Relaxation rate of a birth–death process with division

A count n = 0, 1, 2, … rises by one at rate b(n) = 8 + 0.25n (inflow + division) and falls by one at rate d(n) = 2n + min(n, 1) (decay + service). Bound the generator's gap Δ, with no cut-off on n.

Bounds are rounded outwards (lower ones down, upper ones up), and the constant B in Hardy's inequality is rounded up. Percentages come from the printed bounds.

For any observable f, the differences f(n+1) − f(n) decay under a tridiagonal matrix whose row n is −d(n), a(n) = b(n) + d(n+1), −b(n+1). Constants drop out, so its lowest level is Δ. A positive trial vector with successive ratios v(n) gives Chen's Barta-type bound Δ ≥ inf κ(n), κ = a(n) − d(n)/v(n−1) − b(n+1)v(n).
With v = 1, κ = 1.75 for n ≥ 1, and runs 2.75, 1.75, 1.75, 1.75, 1.75, 1.75, …. Its least value is at n = 1, so Δ ≥ 7/4.

From π(n+1)/π(n) = b(n)/d(n+1), the equilibrium π runs 0.033, 0.089, 0.147, 0.178, 0.173, 0.142, 0.101, 0.064, 0.037, 0.019, 0.0094, 0.0043, …, with median 4. Hardy's inequality gives Δ ≥ 1/(4B), where B is the largest product of a tail's probability and the resistance Σ1/(πb) between it and the median. From the unrounded π, the largest on each side are 0.2691 × 1.443 for n ≤ 2 and 0.1366 × 2.447 for n ≥ 7. So Δ ≥ 1/(4 × 0.389) ≥ 0.642.

To force κ ≥ x, take p(n) = b(n+1)v(n) from the pivots p(n) = a(n) − x − b(n)d(n)/p(n−1):
n | b | d | a | p at x = 1.77, rounded down | at 1.78, up
0 | 8 | 0 | 11 | 9.23 | 9.22
1 | 8.25 | 3 | 13.25 | 8.798 | 8.786
2 | 8.5 | 5 | 15.5 | 8.899 | 8.883
3 | 8.75 | 7 | 17.75 | 9.097 | 9.075
4 | 9 | 9 | 20 | 9.325 | 9.295
5 | 9.25 | 11 | 22.25 | 9.568 | 9.524
6 | 9.5 | 13 | 24.5 | 9.822 | 9.753
7 | 9.75 | 15 | 26.75 | 10.08 | 9.975
8 | 10 | 17 | 29 | 10.36 | 10.18
9 | 10.25 | 19 | 31.25 | 10.68 | 10.34
10 | 10.5 | 21 | 33.5 | 11.08 | 10.4
11 | 10.75 | 23 | 35.75 | 11.66 | 10.2
12 | 11 | 25 | 38 | 12.64 | 9.26
13 | 11.25 | 27 | 40.25 | 14.44 | 5.668
14 | 11.5 | 29 | 42.5 | – | −18.11
As p(13) ≥ (5/4)b(14), continue with v = 5/4. Then κ(14 + j) − 1.77 ≥ (135j + 1137)/400 ≥ 0, so Δ ≥ 1.77. The pivot −18.11 shows that a finite block has a level at or below 1.78, so Δ ≤ 1.78.

The same two tests, with x optimized:
pivots kept | tail v | Δ ≥ | Δ ≤ | width over the best upper bound | seconds
3 | 1 | 1.749 | 5.04 | 185% | 0.02
6 | 1 | 1.749 | 2.66 | 51% | 0.02
9 | 51/50 | 1.7670 | 1.98 | 12% | 0.02
12 | 51/50 | 1.7740 | 1.806 | 1.8% | 0.02
15 | 51/50 | 1.77513 | 1.7780 | 0.16% | 0.02
18 | 51/50 | 1.77522 | 1.77539 | 0.0096% | 0.02
21 | 51/50 | 1.77522 | 1.77524 | 0.0011% | 0.03

So 1.77522 ≤ Δ ≤ 1.77524, a width of 0.0011% of the upper bound. Hardy reaches 36% of that bound, and v = 1 reaches 99%. The test function n has ⟨b⟩/Var n ≈ 9.00/5.07, about 1.00 times that bound (uncertified).